13 repelling beads joined by 21 springs

Classical beads a to m move in three dimensions. Each of the springs ab, al, am, bc, bk, cd, cj, cm, de, dg, ef, el, fg, fk, gh, gm, hi, hk, ij, il, jk has the energy r²/2, and each of the 78 pairs of beads adds 1/r, r being their distance. Springs can cross. Enclose the lowest energy E₀.

Bounds are rounded outwards (lower ones down, upper ones up), the best c down, and energies in other dimensions up. Unless stated otherwise, gaps come from the printed bounds.

For any w > 0, 1/r ≥ m(w) − wr²/2 with m = (3/2)w^(1/3), and equality at w = 1/r³. Giving each pair a weight w leaves Σ m(w) plus a quadratic form in the positions, with the matrix Ω = L − L(w), where L is the springs' graph Laplacian and L(w) that of the weights. So Ω ⪰ 0 proves E₀ ≥ Σ m(w).

Equal weights. The degrees are 3, 3, 4, 3, 3, 3, 4, 3, 3, 3, 4, 3, 3, and det(λ − L) = λ(λ − 3)(λ³ − 13λ² + 50λ − 52)(λ⁴ − 13λ³ + 59λ² − 109λ + 69)². Its lowest nonzero root, 1.4236, must cover the eigenvalue 13w of L(w), so w = 0.1095 (rounded down) and E₀ ≥ 55.97.

Paths. There are 21, 36, 21 pairs at graph distances D = 1, 2, 3. Try w = c/D³. By Cauchy–Schwarz a pair's r² is at most D times the sum of r² along a shortest path, so it loads each spring there by c/D², shared equally among such paths. The loads, divided by c, are
bk cd cj fk gh gm: 1 + 4/4 + (17/5)/9 = 2.3778
al el il: 1 + 4/4 + (10/3)/9 = 2.3704
ab am de ef hi ij: 1 + 3/4 + (29/10)/9 = 2.0722
bc cm dg fg hk jk: 1 + 3/4 + (38/15)/9 = 2.0315
Loads up to 1 keep Ω ⪰ 0, so c ≈ 0.4206. The unrounded c gives m ≈ 1.1238, 0.5619, 0.3746 and E₀ ≥ 51.69. Testing Ω directly allows c = 0.5864, for 57.75.

Free weights. E is convex in the Gram matrix of the beads, so its minimum in 12 dimensions is easy to find, and its unrounded distances give the best w, here rounded down.
pairs | D | r | w | m | r in 3D
ab am de ef hi ij | 1 | 1.355 | 0.402 | 1.1070 | 1.36
al el il | 1 | 1.504 | 0.294 | 0.9974 | 1.50
bc cm dg fg hk jk | 1 | 1.275 | 0.482 | 1.1761 | 1.01
bk cd cj fk gh gm | 1 | 1.511 | 0.289 | 0.9917 | 1.74
ac eg ik | 2 | 1.736 | 0.19 | 0.8623 | 1.64
ae ai ei | 2 | 2.305 | 0.0816 | 0.6506 | 2.34
ag ak ce ci ek gi | 2 | 2.302 | 0.0819 | 0.6514 | 2.49
bd bh dh fj fm jm | 2 | 2.396 | 0.0727 | 0.6260 | 2.56
bf dj hm | 2 | 2.408 | 0.0715 | 0.6226 | 2.95
bj dm fh | 2 | 1.689 | 0.207 | 0.8873 | 1.34
bl dl fl hl jl lm | 2 | 2.216 | 0.0919 | 0.6769 | 2.28
bm df hj | 2 | 1.680 | 0.21 | 0.8916 | 1.61
cg ck gk | 2 | 1.771 | 0.18 | 0.8469 | 1.50
ad aj bi eh em fi | 3 | 2.337 | 0.0783 | 0.6417 | 2.23
af ah be di ej im | 3 | 2.636 | 0.0545 | 0.5687 | 2.96
bg cf ch dk gj km | 3 | 2.280 | 0.0843 | 0.6577 | 2.33
cl gl kl | 3 | 2.256 | 0.087 | 0.6647 | 2.38
Ω has the diagonal 1.119, 0.884, 1.489, 0.884, 1.119, 0.884, 1.489, 0.884, 1.119, 0.884, 1.489, 1.306, 0.884, and exact elimination finds only the positive pivots 1.12, 0.565, 1.15, 0.499, 0.483, 0.455, 0.118, 0.06, 0.01, 0.005, 0.003, 0.002. So E₀ ≥ 61.85. Weights of 14 digits (0.01 s) give 61.87, and with the best of 150 descents in 3D,
61.87 ≤ E₀ ≤ 63.02.

Relative to the upper bound, the gap is 11% with equal weights, 18% with paths, 8.4% with the best c and 1.8% with free weights. The relaxed optimum spans 5 dimensions (numerically), with Σx² = 7.72, 7.72, 5.20, 2.25, 2.25 along its principal axes. The trial has Σx² = 10.4, 10.4, 6.26. Of the gap, from unrounded values, 21.3% is the quadratic form Ω, and the tangents lose 78.7%, led by the rows of bc (32.3%), bj (12.1%) and bk (10.8%). The best energies found in 1D (90.46) and in 2D (66.81) obey the same bound.